An image state outside a dielectric

The image charge is 0.5, and its plane lies β = 8 behind the wall, so v = 0.125/(z + 8). In atomic units H = −½ d²/dz² + V on the continuum z > 0, with a hard wall at 0 and V = −v. Enclose E, the third level.

Bounds are rounded outwards (lower ones down, upper ones up), and coefficients so as to lower each tangent and raise the parabola. Gaps and percentages come from the printed numbers.

Near 0, v ≈ 1/64 − (1/512)z, and far out v ≈ 0.125/z − 1/z². Since V ≥ −0.125/z, the Coulomb level with two nodes, n = 3, gives E ≥ −0.125²/(2·3²) = −1/1152. V is convex in 1/z, so it lies above its tangent at z = 86, −0.000114 − 0.1047/z. Hence E ≥ −0.000114 − 0.1047²/(2·3²) ≥ −0.000724. V is concave in z², so it lies below the parabola −0.000692 + 0.000000003347z² that touches at z = 260. Its frequency is ω = √0.000000006694, so E ≤ −0.000692 + 5.5ω ≤ −0.000242.

Some values, each from the unrounded v:
z | z·v | V | tangent | parabola
5 | 0.0481 | −0.00962 | −0.0211 | −6.92e-4
20 | 0.0893 | −0.00446 | −0.00535 | −6.91e-4
40 | 0.104 | −0.00260 | −0.00273 | −6.87e-4
80 | 0.114 | −0.00142 | −0.00142 | −6.71e-4
100 | 0.116 | −0.00116 | −0.00116 | −6.59e-4
200 | 0.120 | −6.01e-4 | −6.38e-4 | −5.58e-4
400 | 0.123 | −3.06e-4 | −3.76e-4 | −1.56e-4
800 | 0.124 | −1.55e-4 | −2.45e-4 | 0.00145

Temple's E ≥ ⟨H⟩ − variance/(ρ − ⟨H⟩) needs a floor ρ under all but three levels. The tangent at z = 140, with n = 4, gives −0.0000457 − 0.1119²/(2·4²) ≥ −0.0004371. That is used as ρ.

Lehmann's and Ritz's bounds from z (1 + αz)exp(−αz), with a geometric sequence of α chosen afresh in each row. The moments (uncertified) are Ritz's, and the variance is that of the mixture with the highest Temple bound. Gaps are relative to the binding at the best upper bound.
functions | first α | ratio | ⟨z⟩ | ⟨v⟩ | variance | lower | upper | gap/binding | seconds, given the α
3 | 0.024 | 1.5 | 161 | 9.81e-4 | 2.1e-9 | −0.000590 | −0.000574 | 0.028 | 0.02
4 | 0.03 | 1.2 | 153 | 0.00103 | 3.1e-9 | −0.000597 | −0.000574 | 0.040 | 0.02
5 | 0.03 | 1.3 | 152 | 0.00104 | 3.2e-10 | −0.0005768 | −0.0005747 | 0.0037 | 0.02
7 | 0.03 | 1.2 | 155 | 0.00102 | 4.0e-11 | −0.00057548 | −0.00057521 | 4.7e-4 | 0.03
10 | 0.03 | 1.2 | 155 | 0.00102 | 2.8e-13 | −0.0005752238 | −0.0005752217 | 3.7e-6 | 0.04
14 | 0.02 | 1.2 | 155 | 0.00102 | 7.1e-15 | −0.000575221890 | −0.000575221837 | 9.2e-8 | 0.05

So −0.000575221890 ≤ E ≤ −0.000575221837. Half of the variance comes from z < 5.8 with three functions, and from z < 7.4 with 14. Relative to the binding energy, the earlier lower bounds fall short of the best upper one by 51% (Coulomb) and 26% (tangent). The state is bound by about 15.7 meV, 8.2 nm above the wall on average.

Some low levels:
level | tangent | parabola | lower | upper
1 | −0.003272 | −0.002039 | −0.00281824 | −0.00281823
2 | −0.001372 | −0.000553 | −0.00108721 | −0.00108719
3 | −0.000724 | −0.000242 | −0.00057523 | −0.00057522
4 | −0.0004371 | −0.000134 | −0.00035558 | −0.00035557
The first two levels' upper bounds give binding energies in the ratio 2.6, against 4 for 1/z.